The order of the low levels of Li₂He⁶⁺ (line with spacings R and 2R, R = 1 bohr)

Two electrons move in the continuum around fixed nuclei: He, Li(1) and Li(2) lie on a line in that order, with spacings R and 2R, where R = 1. In atomic units Ĥ = h₁ + h₂ + 1/r₁₂, with h = −∇²/2 − 2/r_He − 3/r_Li(1) − 3/r_Li(2). Energies omit the nuclear repulsion, 6/1 + 9/2 + 6/3 = 12.5. The point group is C∞v, of whose rotations about the z axis only multiples of 45° are used to sort the states. Levels are numbered 1¹Σ⁺, 2¹Σ⁺, … in each sector. How much of their order can be proved?

Bounds are rounded outwards (lower ones down, upper ones up). Gaps come from the printed numbers.

The states of h below −1.94 are counted by the eigenvalues above 1 of its Birman–Schwinger kernel. Expanding that in 1518 Sturmians, with a bound on the rest, shows that eigenvalue number 19 is at most 0.974, so there are only 18: 8×σ + 4×π + δ. Gaussian orbitals |i⟩ approximate those, and 3×π + 4×σ more allow for correlation. Bounds on their residuals prove h ≥ Σ eᵢ|i⟩⟨i| − 1.94(1 − P), where P projects on all 28. These are the main ones used below, with their radius about the centre of charge, their mean inverse distance from each kind of centre (which shows where they sit) and their e:

orbital | √⟨r²⟩ | ⟨1/r_He⟩ | ⟨1/r_Li(1)⟩ | ⟨1/r_Li(2)⟩ | e
1σ | 0.836 | 1.15 | 2.92 | 0.49 | −8.085
2σ | 1.55 | 0.35 | 0.53 | 2.96 | −6.699
3σ | 1.51 | 2.09 | 1.24 | 0.42 | −5.248
1π | 1.42 | 0.74 | 0.97 | 0.49 | −3.867
4σ | 1.4 | 0.60 | 1.04 | 0.84 | −3.734

Without repulsion a configuration has its bare energy, the sum of its e. A state with an electron outside P is only known to lie above −8.085 − 1.94 = −10.025, a ceiling on every bound from these orbitals. Bazley's projection restores part of the repulsion: by Cauchy–Schwarz, 1/r₁₂ is at least the operator that is (Q r₁₂ Q)⁻¹ on a set Q of configurations and 0 elsewhere, so that replacement lowers every level. Here Q holds all 784 products, and the true Ĥ in the same space gives upper bounds (12 s). Each gap is relative to the level's distance below the one-electron ion at −8.077.

level | leading configuration (uncertified) | its bare energy | lower | upper | gap
1¹Σ⁺ | (1σ)² 84% | −8.085 − 8.085 = −16.170 | −14.636 | −14.501 | 2.1%
1³Σ⁺ | 1σ 2σ over 99% | −8.085 − 6.699 = −14.784 | −14.295 | −14.276 | 0.31%
2¹Σ⁺ | 1σ 2σ 86% | −8.085 − 6.699 = −14.784 | −14.264 | −14.225 | 0.63%
2³Σ⁺ | 1σ 3σ 99% | −8.085 − 5.248 = −13.333 | −12.478 | −12.422 | 1.3%
3¹Σ⁺ | 1σ 3σ 94% | −8.085 − 5.248 = −13.333 | −12.216 | −12.065 | 3.8%
4¹Σ⁺ | (2σ)² 74% | −6.699 − 6.699 = −13.398 | −11.888 | −11.754 | 3.6%
3³Σ⁺ | 2σ 3σ 99% | −6.699 − 5.248 = −11.947 | −11.551 | −11.526 | 0.72%
5¹Σ⁺ | 2σ 3σ 74% | −6.699 − 5.248 = −11.947 | −11.496 | −11.429 | 2.0%
1³Π | 1σ 1π 95% | −8.085 − 3.867 = −11.952 | −11.187 | −11.158 | 0.94%
4³Σ⁺ | 1σ 4σ 98% | −8.085 − 3.734 = −11.819 | −11.131 | −11.101 | 0.99%
1¹Π | 1σ 1π 89% | −8.085 − 3.867 = −11.952 | −11.106 | −11.057 | 1.6%

The same calculation puts every other level at −11.004 or above, so exactly 5·1 + 1·2 + 4·3 + 1·6 = 25 states lie lower, counting each level's spin and spatial degeneracy. The proved order is 1¹Σ⁺ < 1³Σ⁺ < 2¹Σ⁺ < 2³Σ⁺ < 3¹Σ⁺ < 4¹Σ⁺ < 3³Σ⁺ < 5¹Σ⁺ < 1³Π < {4³Σ⁺, 1¹Π}, with overlapping enclosures in braces. Repulsion puts 3¹Σ⁺ below 4¹Σ⁺, although 1σ 3σ starts 0.065 above (2σ)².

Separate Temple–Lehmann bounds with correlated Gaussians narrow 1¹Σ⁺ to [−14.51114, −14.51092], 1³Σ⁺ to [−14.2769773, −14.2769233], 2¹Σ⁺ to [−14.22919, −14.22886] and 1³Π to [−11.16418, −11.16203].

Where one configuration makes up at least half of both a triplet and a singlet of the same symmetry, the best of these enclosures test Hund's rule. The means are those of the pure configuration in each spin:

configuration | levels | ⟨r₁₂⟩ | ⟨1/r₁₂⟩ | singlet − triplet | lower level
1σ 2σ | 1³Σ⁺, 2¹Σ⁺ | 2.14, 2.12 | 0.496, 0.515 | [0.0477333, 0.0481173] | triplet
1σ 3σ | 2³Σ⁺, 3¹Σ⁺ | 1.26, 1.04 | 0.910, 1.31 | [0.206, 0.413] | triplet
2σ 3σ | 3³Σ⁺, 5¹Σ⁺ | 2.76, 2.72 | 0.404, 0.441 | [0.030, 0.122] | triplet
1σ 1π | 1³Π, 1¹Π | 1.42, 1.30 | 0.834, 1.01 | [0.05603, 0.10718] | triplet